Ising diamond chain, with J₁, J₂, J₃, J₄, J₅, J₆ and h

Each cell of an infinite diamond chain has spins a, b and c, each ±1. A prime marks a spin of the previous cell. The energy is the sum over cells of w = J₁bc + J₂(ab + ac′) + J₃(ac + ab′) + J₄aa′ + J₅(bb′ + cc′) + J₆(bc′ + cb′) − h(a + b + c). Bound the least energy per cell, E₀, over all sequences, for (J₁, J₂, J₃, J₄, J₅, J₆, h) = (4, 4, 3, 2, 2, 2, 5), (2, 1, 3, 1, 1, 1, 3) and (−1, 4, −2, 2, 1, −1, 7).

A sequence is a walk v → v′ on 8 states, the last cell, and w(x) is the cost of appending x. For any function u, u(v′) − u(v) telescopes, so E₀ ≥ min [w + u(v′) − u(v)] over all steps. Any cycle's mean cost is an upper bound, and the best u reaches the minimum mean cycle.

For (4, 4, 3, 2, 2, 2, 5), no step is cheaper than appending +++ to −−−, so E₀ ≥ 4 − 2 − 4 − 4 − 15 = −21. Howard's policy iteration chooses one step p from each state, at first the cheapest. It keeps the best cycle, reroutes the states that miss it, and solves u(v) = w − (cycle mean) + u(v′) along p. The next round takes the steps of least w + u(v′). The table gives each round's p, after rerouting, and its u.

v | w(+++) | w(++−) | w(+−+) | w(+−−) | w(−++) | w(−+−) | w(−−+) | w(−−−) | p₁ | u₁ | p₂ | u₂ | p₃ | u₃
+++ | 13 | 1 | −1 | 3 | −9 | −9 | −7 | 9 | −++ | 2 | −+− | −8/3 | −+− | 0
++− | −3 | −7 | −9 | 3 | −9 | −1 | 1 | 25 | +−+ | −1 | +−+ | 2/3 | +−+ | 14/5
+−+ | −1 | −5 | −7 | 5 | −11 | −3 | −1 | 23 | −++ | 0 | −++ | 0 | −++ | 8/5
+−− | −17 | −13 | −15 | 5 | −11 | 5 | 7 | 39 | +++ | −7 | +++ | −10 | +++ | −34/5
−++ | 9 | −3 | −5 | −1 | −5 | −5 | −3 | 13 | +−+ | 3 | −+− | 4/3 | +−− | 12/5
−+− | −7 | −11 | −13 | −1 | −5 | 3 | 5 | 29 | +−+ | −5 | +−+ | −10/3 | +−+ | −6/5
−−+ | −5 | −9 | −11 | 1 | −7 | 1 | 3 | 27 | +−+ | −3 | +−+ | −4/3 | +−+ | 4/5
−−− | −21 | −17 | −19 | 1 | −7 | 9 | 11 | 43 | +++ | −11 | +++ | −14 | +++ | −54/5

Gaps are relative to the full range of the energy per cell, from the minimum to the maximum mean cycle, 266/5.
Round 1: repeating (−++ +−+) gives E₀ ≤ −8. The worst step, +++ → −+−, gives E₀ ≥ −9 − 5 − 2 = −16, a gap of 15%.
Round 2: repeating (−++ −+− +−+) gives E₀ ≤ −29/3. The worst step, −++ → +−−, gives E₀ ≥ −1 − 10 − 4/3 = −37/3, a gap of 5.0%.
Round 3: repeating (−+− +−+ −++ +−− +++) gives E₀ ≤ −51/5. Take u = u₃. Then no excess Δ = w + u(v′) − u(v) + 51/5 is negative:

v | u | Δ(+++) | Δ(++−) | Δ(+−+) | Δ(+−−) | Δ(−++) | Δ(−+−) | Δ(−−+) | Δ(−−−)
+++ | 0 | 116/5 | 14 | 54/5 | 32/5 | 18/5 | 0 | 4 | 42/5
++− | 14/5 | 22/5 | 16/5 | 0 | 18/5 | 4/5 | 26/5 | 46/5 | 108/5
+−+ | 8/5 | 38/5 | 32/5 | 16/5 | 34/5 | 0 | 22/5 | 42/5 | 104/5
+−− | −34/5 | 0 | 34/5 | 18/5 | 76/5 | 42/5 | 104/5 | 124/5 | 226/5
−++ | 12/5 | 84/5 | 38/5 | 22/5 | 0 | 26/5 | 8/5 | 28/5 | 10
−+− | −6/5 | 22/5 | 16/5 | 0 | 18/5 | 44/5 | 66/5 | 86/5 | 148/5
−−+ | 4/5 | 22/5 | 16/5 | 0 | 18/5 | 24/5 | 46/5 | 66/5 | 128/5
−−− | −54/5 | 0 | 34/5 | 18/5 | 76/5 | 82/5 | 144/5 | 164/5 | 266/5

Δ vanishes along +−− → +++ → −+− → +−+ → −++ → +−−, which repeats (+++ −+− +−+ −++ +−−), so E₀ = (J₁ − 6J₂ + 2J₃ − 3J₄ − 6J₅ − 2J₆ − 3h)/5 = −51/5. No other cycle ties. A cheapest fault, …(+++ −+− +−+ −++ +−−) +++ −+− +−+ −++ −+− +−+ −++ +−− (+++ −+− +−+ −++ +−−)…, pays 8/5 on −++ → −+−. Now vary J₆ alone. As E₀ is concave, certificates at the crossings and limits (not shown) prove the whole table.

a ground state | E₀ | range
(+−+ −+−) | 2J₆ − 12 | J₆ ≤ 3/4
(+−+ −++ −+−) | (2J₆ − 33)/3 | 3/4 ≤ J₆ ≤ 3/2
(+++ −+− +−+ −++ +−−) | (−47 − 2J₆)/5 | 3/2 ≤ J₆ ≤ 3
(+++ −+− ++− −++ +−−) | (−35 − 6J₆)/5 | 3 ≤ J₆ ≤ 5
(++−) | −3 − 2J₆ | J₆ ≥ 5

For (2, 1, 3, 1, 1, 1, 3), no step is cheaper than appending +++ to −−−, so E₀ ≥ 2 − 1 − 2 − 2 − 9 = −12.

v | w(+++) | w(++−) | w(+−+) | w(+−−) | w(−++) | w(−+−) | w(−−+) | w(−−−) | p₁ | u₁ | p₂ | u₂ | p₃ | u₃
+++ | 6 | −2 | 2 | 2 | −6 | −2 | −6 | 6 | −++ | 2 | −−+ | −2 | −−+ | −4/3
++− | 0 | −4 | 0 | 4 | −8 | 0 | −4 | 12 | −++ | 0 | −−+ | 0 | −++ | 0
+−+ | −4 | −8 | −4 | 0 | −4 | 4 | 0 | 16 | ++− | −2 | ++− | −1 | ++− | −2/3
+−− | −10 | −10 | −6 | 2 | −6 | 6 | 2 | 22 | +++ | −2 | ++− | −3 | +++ | −4
−++ | 4 | −4 | 0 | 0 | −4 | 0 | −4 | 8 | ++− | 2 | −−+ | 0 | −−+ | 2/3
−+− | −2 | −6 | −2 | 2 | −6 | 2 | −2 | 14 | ++− | 0 | ++− | 1 | ++− | 4/3
−−+ | −6 | −10 | −6 | −2 | −2 | 6 | 2 | 18 | ++− | −4 | ++− | −3 | ++− | −8/3
−−− | −12 | −12 | −8 | 0 | −4 | 8 | 4 | 24 | +++ | −4 | ++− | −5 | +++ | −6

Gaps are relative to the full range, 94/3.
Round 1: repeating (−++ ++−) gives E₀ ≤ −6. The worst step, +++ → −−+, gives E₀ ≥ −6 − 4 − 2 = −12, a gap of 19%.
Round 2: repeating (−−+ ++−) gives E₀ ≤ −7. A worst step, +−− → +++, gives E₀ ≥ −10 − 2 + 3 = −9, a gap of 6.4%.
Round 3: repeating (−++ −−+ ++−) gives E₀ ≤ −22/3. Take u = u₃. Then no excess Δ = w + u(v′) − u(v) + 22/3 is negative:

v | u | Δ(+++) | Δ(++−) | Δ(+−+) | Δ(+−−) | Δ(−++) | Δ(−+−) | Δ(−−+) | Δ(−−−)
+++ | −4/3 | 40/3 | 20/3 | 10 | 20/3 | 10/3 | 8 | 0 | 26/3
++− | 0 | 6 | 10/3 | 20/3 | 22/3 | 0 | 26/3 | 2/3 | 40/3
+−+ | −2/3 | 8/3 | 0 | 10/3 | 4 | 14/3 | 40/3 | 16/3 | 18
+−− | −4 | 0 | 4/3 | 14/3 | 28/3 | 6 | 56/3 | 32/3 | 82/3
−++ | 2/3 | 28/3 | 8/3 | 6 | 8/3 | 10/3 | 8 | 0 | 26/3
−+− | 4/3 | 8/3 | 0 | 10/3 | 4 | 2/3 | 28/3 | 4/3 | 14
−−+ | −8/3 | 8/3 | 0 | 10/3 | 4 | 26/3 | 52/3 | 28/3 | 22
−−− | −6 | 0 | 4/3 | 14/3 | 28/3 | 10 | 68/3 | 44/3 | 94/3

Δ vanishes along −−+ → ++− → −++ → −−+, which repeats (++− −++ −−+), so E₀ = (2J₂ + 2J₆ − J₁ − 6J₃ − J₄ − 2J₅ − h)/3 = −22/3. No other cycle ties. A cheapest fault, …(++− −++ −−+) ++− −−+ (++− −++ −−+)…, pays 2/3 on ++− → −−+. Now vary J₃ alone.

a ground state | E₀ | range
(+−+ −+−) | 2J₃ − 5 | J₃ ≤ 0
(+++ −+−) | J₃ − 5 | 0 ≤ J₃ ≤ 1/3
(+++ −+− +−+ −++ +−−) | (2J₃ − 24)/5 | 1/3 ≤ J₃ ≤ 1
(+++ −−+ ++− −++ +−−) | (−16 − 6J₃)/5 | 1 ≤ J₃ ≤ 7/3
(++− −++ −−+) | (−4 − 6J₃)/3 | J₃ ≥ 7/3

For (−1, 4, −2, 2, 1, −1, 7), no step is cheaper than appending +++ to −+−, so E₀ ≥ −1 − 4 − 2 − 21 = −28.

v | w(+++) | w(++−) | w(+−+) | w(+−−) | w(−++) | w(−+−) | w(−−+) | w(−−−) | p₁ | u₁ | p₂ | u₂
+++ | −16 | 4 | −8 | 8 | −14 | −2 | 10 | 18 | +++ | 0 | −++ | 0
++− | −24 | 0 | −20 | 0 | −6 | 10 | 14 | 26 | +++ | −8 | +−+ | −7
+−+ | −12 | 4 | 0 | 12 | −18 | −10 | 10 | 14 | −++ | −6 | −++ | −4
+−− | −20 | 0 | −12 | 4 | −10 | 2 | 14 | 22 | +++ | −4 | +++ | −3
−++ | −20 | 0 | −12 | 4 | −10 | 2 | 14 | 22 | +++ | −4 | +++ | −3
−+− | −28 | −4 | −24 | −4 | −2 | 14 | 18 | 30 | +++ | −12 | +−+ | −11
−−+ | −16 | 0 | −4 | 8 | −14 | −6 | 14 | 18 | +++ | 0 | −++ | 0
−−− | −24 | −4 | −16 | 0 | −6 | 6 | 18 | 26 | +++ | −8 | +++ | −7

Gaps are relative to the full range, 43.
Round 1: repeating (+++) gives E₀ ≤ −16. A worst step, +++ → −++, gives E₀ ≥ −14 − 4 = −18, a gap of 4.7%.
Round 2: repeating (−++ +++) gives E₀ ≤ −17. Take u = u₂. Then no excess Δ = w + u(v′) − u(v) + 17 is negative:

v | u | Δ(+++) | Δ(++−) | Δ(+−+) | Δ(+−−) | Δ(−++) | Δ(−+−) | Δ(−−+) | Δ(−−−)
+++ | 0 | 1 | 14 | 5 | 22 | 0 | 4 | 27 | 28
++− | −7 | 0 | 17 | 0 | 21 | 15 | 23 | 38 | 43
+−+ | −4 | 9 | 18 | 17 | 30 | 0 | 0 | 31 | 28
+−− | −3 | 0 | 13 | 4 | 21 | 7 | 11 | 34 | 35
−++ | −3 | 0 | 13 | 4 | 21 | 7 | 11 | 34 | 35
−+− | −11 | 0 | 17 | 0 | 21 | 23 | 31 | 46 | 51
−−+ | 0 | 1 | 10 | 9 | 22 | 0 | 0 | 31 | 28
−−− | −7 | 0 | 13 | 4 | 21 | 15 | 19 | 42 | 43

Δ vanishes along −++ → +++ → −++, which repeats (+++ −++), so E₀ = J₁ − J₄ + 2J₅ + 2J₆ − 2h = −17. The only other such cycle, (+−+ −+−), shares no state with it, so there is no residual entropy. Now vary h ≥ 0 alone.

a ground state | E₀ | range
(+−+ −+−) | −17 | 0 ≤ h ≤ 7
(+++ −++) | −3 − 2h | 7 ≤ h ≤ 8
(+++) | 5 − 3h | h ≥ 8